H at 4 bohr from a hard wall, in a magnetic field of 1: a short moment bootstrap, with its complete proof

An electron moves at distance r from a nucleus of charge 1 fixed at the origin. A magnetic field of strength 1 is parallel to z. In the symmetric gauge, and with spin left out, it adds 1²/8 times the squared distance from the axis. A hard wall confines it to z ≥ −4. E is the lowest level with angular momentum 0 about the z axis. In atomic units
  H = −∇²/2 + V, with V = (r² − z²)/8 − 1/r.
A large variational calculation gives a computed E, which guides the searches but is not used in the proofs. The task is to bound E from both sides without a basis set, by a proof that can be checked by hand.

The configurations are |z| ≤ r with z ≥ −4. The lowest state is unique and has no nodes, so it is a function of r and z. With Δ = ∇²,
  |∇r|² = 1, |∇z|² = 1, ∇r·∇z = z/r, Δr = 2/r, Δz = 0.

Let ψ be the lowest state, ⟨X⟩ the mean of X with weight |ψ|², and g = ∇ ln ψ. For any function f, ⟨f(H − E)⟩ = 0, which after integrating by parts reads
  ⟨f|g|²/2 + f(V − E) − Δf/4⟩ = 0.
For any vector field Y, integrating by parts gives
  ⟨Y·g + div Y/2⟩ = 0,
where div(h∇v) = ∇h·∇v + hΔv. Here Y and ∇f must stay bounded near the charges, have no jumps, and grow at most like a power, so that no boundary term is left. The bootstrap keeps a few of these identities, forgets that they come from a wave function, and allows any probability distribution of the configuration and of g that satisfies them. The bound is the lowest energy of any allowed distribution. An identity that this distribution already satisfies can't improve it alone. One that it violates may not either, if other distributions tie with it. To prove a bound, add the identities with multipliers, so that f and Y become sums. Completing the square in g gives
  ⟨f(V − E) − Δf/4 + div Y/2 − |Y|²/(2f)⟩ ≤ 0, provided that f ≥ 0.
So if the function in these brackets is nowhere negative with E₀ in place of E, then (E − E₀)⟨f⟩ ≥ 0, and E ≥ E₀. “Proved” means that this was verified rigorously for all configurations by Bernstein subdivision. Proved bounds are rounded outwards. Limits are for ε → 0⁺, and a vanishing probability can still add to a mean that is large there. The distributions are rounded, so they meet even the kept identities only to within about 3% of their terms.

Each round scans a list of 18 simple identities for single additions, taking each f with its matching Y. It also looks for groups, by adding all the identities up to some degree and, if they gain, dropping the least useful in turn. It sets aside additions that gain too little, are numerically doubtful, or would bring more than 6 new identities or 12 in all. Of the rest it keeps the one with the largest estimate of ln(old gap/new gap)/(n + 1), even if another has a better bound. Here n is the number of identities added, and the gap is to the computed E. Any other additions shown are picked afterwards, and only if their bounds are worse and don't nearly tie. The tests on the distributions also come afterwards, and play no part in the choice.

Start with (1) and (2):
  (1) f = 1: ⟨|g|²⟩/2 + ⟨r² − z²⟩/8 − ⟨1/r⟩ − E = 0.
  (2) Y = ∇r: ⟨∇r·g⟩ + ⟨1/r⟩ = 0.
With f = 1 and Y = ∇r, E ≥ −0.5 is proved.
The allowed distribution with the lowest energy is about this one (computed), which no wave function has:
  probability 1 at r = 1, z = 1 (along +z), with g = −∇r

Round 1. Some of the candidate identities, tested on this distribution with E = −0.5:
  (3) Y = ∇z: ⟨∇z·g⟩ = 0.
    Here the left side is −1.00.
  (4) f = z: ⟨z|g|²⟩/2 + ⟨z(r² − z²)⟩/8 − ⟨z/r⟩ − E⟨z⟩ = 0.
    Here the left side is 0.50 + 0 − 1.00 + 0.50 ≈ 0.00.
  (5) Y = r∇r: ⟨r∇r·g⟩ + 3/2 = 0.
    Here the left side is −1.00 + 1.50 ≈ 0.50.
  (6) Y = z∇z: ⟨z∇z·g⟩ + 1/2 = 0.
    Here the left side is −1.00 + 0.50 ≈ −0.50.
  (7) Y = z∇r: ⟨z∇r·g⟩ + 3⟨z/r⟩/2 = 0.
    Here the left side is −1.00 + 1.50 ≈ 0.50.
  (8) f = r: ⟨r|g|²⟩/2 − ⟨1/r⟩/2 − 1 + ⟨r(r² − z²)⟩/8 − E⟨r⟩ = 0.
    Here the left side is 0.50 − 0.50 − 1.00 + 0 + 0.50 ≈ −0.50.
Adding identities to those kept so far would give (computed):
  (3): no gain (meaning under about 1% of what is left to gain)
  (4) and (7): no gain
  (5) and (8): no gain
  (4), (5) and (6): E ≥ −0.389
Keep (4), (5) and (6). Leaving one of them out would give, for example (computed):
  (4) and (5) alone: no gain
  (4) and (6) alone: E ≥ −0.495
With none left out, the optimum is near f = 1 + 0.0134z and Y = (1 + 0.193r)∇r − 0.181z∇z.
The search goes on, and adds identities in two more rounds. A short proof is then sought for each round in turn, from the last back, and this is the latest round that gives one. The best bound proved along the way, by Bernstein subdivision, is E ≥ −0.3327, with f = 1 + 0.0283r² − 0.017z² and Y = (1.0001 + 0.1736r + 0.105r² − 0.04z²)∇r + (−0.1071z − 0.06rz)∇z.

No short proof is found for E₀ = −0.4 or −0.41, so settle for E₀ = −0.43. Try larger and larger scales for the multipliers, rounding them to whole numbers one at a time and optimizing the rest again. The shortest proof found has f = 5 and Y = (5 + r)∇r − z∇z. Then
  Δf = 0
  div Y = 10/r + 2
  |Y|² = (5 + r)² − 2z²(5 + r)/r + z²
  U = f(V − E₀) − Δf/4 + div Y/2 = 0.625(r² − z²) + 3.15
No term of f is negative, so it remains to show that 2fU ≥ |Y|². Multiply by D = 20r, which is positive:
  2DU = 126r + 25r³ − 25rz²
  D|Y|² = 500r + 200r² − 200z² + 20r³ − 20rz²
  N = D(2fU − |Y|²) = 130r − 200r² + 200z² + 105r³ − 105rz²
First put r = v + z, with z ≥ 0 and v ≥ 0. Then
  N = 130v + 130z − 200v² − 400vz + 105v³ + 315v²z + 210vz² = 5vN₁ + 5zN₂ + 210vz²
  N₁ = 26 − 40v + 21v²
    Its terms come closest to cancelling near v = 1.1, so try simple squares, including some that are small there, and choose among them by linear programming:
    = 20(1 − v)² + 6 + v²
  N₂ = 26 − 80v + 63v²
    Its terms come closest to cancelling near v = 0.64, so try simple squares, including some that are small there, and choose among them by linear programming:
    = 6(2 − 3v)² + 2(1 − 2v)² + v²
For the remaining configurations put r = 4 − 4v + w and z = 4v − 4, with 0 ≤ v ≤ 1 and w ≥ 0. Then
  N = 520 − 520v + 1890w − 5120vw + 1060w² + 3360v²w − 1260vw² + 105w³ = 16(1 − v²)(4 − 5w)² + 100vw(w − v)² + 4(1 − v)(2v² + 15w² + 25w³) + 8(1 − v)²(33 + v + 300w + 75w²) + 320w(1 − v)³/3 + 70w/3 + 5w³ + 20v³w/3
In the final forms, every term is a product of squares and of factors that are nonnegative in the allowed ranges, so N ≥ 0 everywhere, and E ≥ −0.43.

For an upper bound, try ψ = P exp(−S), with S = α(r + z) and P equal to (4 + z) times a polynomial. With the parameters optimized (computed), a constant polynomial gives 0.0067. Add up to three more terms, one at a time, for as long as each closes at least 5% of the gap to the computed E and leaves the working short.
For the first of them, 11 candidates are tried. The best, and a few of those that do clearly worse, would give:
  r − z: −0.2073
  r³: −0.0656
  rz: −0.1127
Keep r − z.
The other 10 are tried for the next term, and are listed in the same way:
  rz²: −0.2631
  r² − z²: −0.2074
  z: −0.2074
  (r − z)²: −0.2847
Keep (r − z)².
The other nine are tried for the next term, and are listed in the same way:
  z: −0.2939
  r³: −0.2937
  z²: −0.2961
Keep z².

Take S = 4(r + z)/5 and P = (4 + z)(50 + (r − z)² − 15r + 15z + z²). By the variational principle E ≤ ⟨WP² + |∇P|²/2⟩/⟨P²⟩, where ⟨X⟩ is now the mean of X with weight exp(−2S). Here
  W = V + ΔS/2 − |∇S|²/2 = −1/(5r) − 16/25 − 16z/(25r) + r²/8 − z²/8
  P² = 40000 − 24000r + 44000z + 5200r² − 22400rz + 21300z² − 480r³ + 4040r²z − 8620rz² + 5860z³ + 16r⁴ − 304r³z + 1173r²z² − 1738rz³ + 969z⁴ + 8r⁴z − 62r³z² + 154r²z³ − 184rz⁴ + 92z⁵ + r⁴z² − 4r³z³ + 8r²z⁴ − 8rz⁵ + 4z⁶
  |∇P|²/2 = 7850 − 6600z/r − 3010r − 5290z²/r + 8700z + 813r²/2 − 2046rz − 1638z³/r + 6919z²/2 − 23r³ + 162r²z − 485rz² − 230z⁴/r + 600z³ + r⁴/2 − 4r³z + 18r²z² − 38rz³ − 12z⁵/r + 40z⁴
Put r = v + w and z = v − w. The volume element is proportional to v + w, with w from 0 to 4 + v and v from 0 to ∞. Every integrand is then a polynomial times an exponential, and ∫vⁿ exp(−kv) = n!/kⁿ⁺¹.
With the exact means, ⟨P²⟩ ≈ 1854.4 and ⟨WP² + |∇P|²/2⟩ ≈ −546.53, which proves E ≤ −0.2947.

Together, −0.43 ≤ E ≤ −0.2947, a window of 0.1353.